Two qubits with antisymmetric exchange, and two modes with bond and transverse coupling

With Pauli matrices X, Y, Z and untruncated oscillators a and b, in units of a's quantum,
H = −0.25(X₁Z₂ − Z₁X₂) + a†a + 2b†b + 0.3(X₁Z₂ − Z₁X₂)(a + a†) + 0.4(X₁ + X₂)(b + b†).
Bound the ground energy E from below, by sums of squares and by constraints on the ground state's moments.

Bounds are rounded outwards (lower ones down, upper ones up). Gaps and percentages come from the printed numbers, unless stated otherwise.

H is real and commutes with Y₁Y₂(−1)^(b†b). A Ritz state with up to 8 quanta gives E ≤ −0.9756396, which is S ≈ 0.476 below the uncoupled level at −0.500. Dropping the squares A†A with A = 0.3(X₁Z₂ − Z₁X₂) + a and 2A†A with A = 0.2(X₁ + X₂) + b leaves −0.34 − 0.16X₁X₂ − 0.25(X₁Z₂ − Z₁X₂) + 0.18Y₁Y₂, so E ≥ −1.0450, a gap of 0.15 S.

Any other squares A†A may be dropped too, if what remains acts on the qubits alone. Letting A combine a, a†, b, b† and qubit operators of the same symmetry gives −0.9904, closing 79% of that gap. Further terms in A, the best pair first, with the runners-up in brackets:
X₁b and X₁b†: −0.9829, 90% closed (in their place, the pair with X₂b would reach about −0.9829 and that with X₁a −0.9829).
iY₁Z₂b and iY₁Z₂b†: −0.9789, 95% closed (in their place, the pair with Z₁X₂a would reach about −0.9790 and that with X₁X₂a −0.9792).
Z₁X₂a and Z₁X₂a†: −0.9773, 98% closed (in their place, the pair with iY₂a would reach about −0.9776 and that with X₁X₂a −0.9776).
Z₁Z₂a and Z₁Z₂a†: −0.97627, 99% closed (in their place, the pair with X₁X₂a would reach about −0.97630 and that with iY₂a −0.97633).
iY₁X₂b and iY₁X₂b†: −0.97590, 99.6% closed (in their place, the pair with iY₁a would reach about −0.97605 and that with iZ₁Y₂b −0.97613).

Pruned and rounded, such a certificate is H = R + Σ Qᵢⱼvᵢ†vⱼ, with Q positive semidefinite and given by its lower triangle:
v = (iY₂, X₁X₂, X₁Z₂, Y₁Y₂, Z₁X₂, Z₁Z₂, a, a†, X₁b, X₁b†, iY₁Z₂b),
Q = [0.207; 0.15, 0.217; −0.049, 0.029, 0.182; 0.01, 0.038, 0.03, 0.029; −0.038, −0.012, −0.03, 0.025, 0.142; 0.095, −0.03, −0.067, −0.049, −0.06, 0.185; −0.02, 0.008, 0.298, 0.006, −0.297, 0.006, 0.994; −0.02, −0.008, 0.002, −0.006, −0.003, −0.006, 0, 0.006; 0.094, 0.233, −0.025, −0.032, −0.105, −0.019, 0.006, 0.031, 0.699; 0.035, 0.056, 0.025, 0.022, 0.031, −0.019, −0.031, −0.006, 0, 0.03; 0.136, −0.054, 0, −0.111, −0.059, 0.4, 0, 0, 0, 0, 1.271].
Expanding reproduces H's terms with oscillators, for example:
X₁b: 0.4
X₂b: 0.233 + 0.056 + 0.111 = 0.4
X₁Z₂a: 0.298 + 0.002 = 0.3
Z₁X₂a: −0.297 − 0.003 = −0.3
a†a: 0.994 + 0.006 = 1
b†b: 0.699 + 0.03 + 1.271 = 2
iY₂a: 0.02 − 0.02 = 0
Z₂b: −0.025 + 0.025 = 0
X₁X₂a: 0.008 − 0.008 = 0
Y₁Y₂a: 0.006 − 0.006 = 0
What remains is R = −0.998, so E ≥ −0.998. This short version closes 68% of the first gap.

Allowing every A that is linear in the oscillators is the same as minimizing ⟨H⟩ over moments of degree 2 with all ⟨A†A⟩ ≥ 0, and gives −0.97576. An eigenstate also has ⟨[H, O]⟩ = 0, which that optimum violates. Of the most violated cases, these four gain most, with shares from unrounded bounds:
[H, Z₁Z₂a] = −0.3i(Y₁ − Y₂) + 0.5i(Y₁a − Y₂a) − Z₁Z₂a − 0.6i(Y₁a² + Y₁a†a − Y₂a² − Y₂a†a) − 0.8i(Y₁Z₂ab + Y₁Z₂b†a + Z₁Y₂ab + Z₁Y₂b†a) has the mean 0.0039. Imposed alone, it closes 3.3% of what is left.
[H, X₁X₂a] = −0.3i(Y₁ − Y₂) + 0.5i(Y₁a − Y₂a) − X₁X₂a − 0.6i(Y₁a² + Y₁a†a − Y₂a² − Y₂a†a) has the mean 0.0032. Imposed alone, it closes 2.5% of what is left.
[H, iY₂a] = 0.3(X₁X₂ + Z₁Z₂) − iY₂a − 0.5(X₁X₂a + Z₁Z₂a) − 0.8(Z₂ab + Z₂b†a) + 0.6(X₁X₂a² + X₁X₂a†a + Z₁Z₂a² + Z₁Z₂a†a) has the mean 0.0035. Imposed alone, it closes 1.1% of what is left.
[H, iY₁a] = −0.3(X₁X₂ + Z₁Z₂) − iY₁a + 0.5(X₁X₂a + Z₁Z₂a) − 0.8(Z₁ab + Z₁b†a) − 0.6(X₁X₂a² + X₁X₂a†a + Z₁Z₂a² + Z₁Z₂a†a) has the mean −0.0035. Imposed alone, it closes 1.1% of what is left.
A ground state has ⟨O†[H, O]⟩ ≥ 0 as well, since O cannot lower its energy. The cases that limit the fourth moments are
O = a²: ⟨0.6(X₁Z₂a†²a − Z₁X₂a†²a) + 2a†²a²⟩ ≤ 0.
O = ab: ⟨0.4(X₁a†b†a + X₂a†b†a) + 0.3(X₁Z₂a†b†b − Z₁X₂a†b†b) + 3a†b†ab⟩ ≤ 0.
O = b²: ⟨0.8(X₁b†²b + X₂b†²b) + 4b†²b²⟩ ≤ 0.

In the table O runs over the products whose commutator fits the degree, and ⟨Oᵢ†[H, Oⱼ]⟩ is a positive matrix.
constraints | moments | lower bound | gap/S | time
degree 2: squares | 65 | −0.97576 | 2.5e-4 | 10 ms
and [H, O] | 65 | −0.97575 | 2.3e-4 | 10 ms
and O†[H, O] | 65 | −0.97575 | 2.3e-4 | 40 ms
degree 4: squares alone | 291 | −0.97576 | 2.5e-4 | 0.2 s
and O†[H, O] for O = a², ab, b² | 291 | −0.9756429 | 6.9e-6 | 0.2 s
and [H, O] | 291 | −0.9756419 | 4.8e-6 | 0.3 s
and O†[H, O] | 291 | −0.9756411* | 3.2e-6 | 0.6 s
*Proved, but the solver was too inaccurate to tell whether these constraints give more.
Squares of degree 4 alone gain nothing, as their quartic terms cannot cancel. The solver's residuals are bounded with the ground state's ‖aᵏψ‖ ≤ 0.6ᵏ and ‖bᵏψ‖ ≤ 0.4ᵏ, which follow from taking those powers for O. Maximizing ⟨H⟩ under the last row's constraints gives E ≤ −0.9756379 with no trial state.

With ⟨H⟩ held below the Ritz bound, the sixth row encloses these moments of the equal mixture of ground states:
moment | first row's optimum (uncertified) | proved
⟨X₁Z₂⟩ | 0.946 | [0.9458, 0.9459]
⟨Z₁X₂⟩ | −0.946 | [−0.9459, −0.9458]
⟨X₁b⟩ | −0.163 | [−0.1630, −0.1629]
⟨X₂b⟩ | −0.163 | [−0.1630, −0.1629]
⟨X₁Z₂a⟩ | −0.551 | [−0.5514, −0.5512]
⟨Z₁X₂a⟩ | 0.551 | [0.5512, 0.5514]
⟨a²⟩ | 0.331 | [0.3307, 0.3308]
⟨a†a⟩ | 0.326 | [0.3257, 0.3258]
⟨b†b⟩ | 0.047 | [0.0469, 0.0470]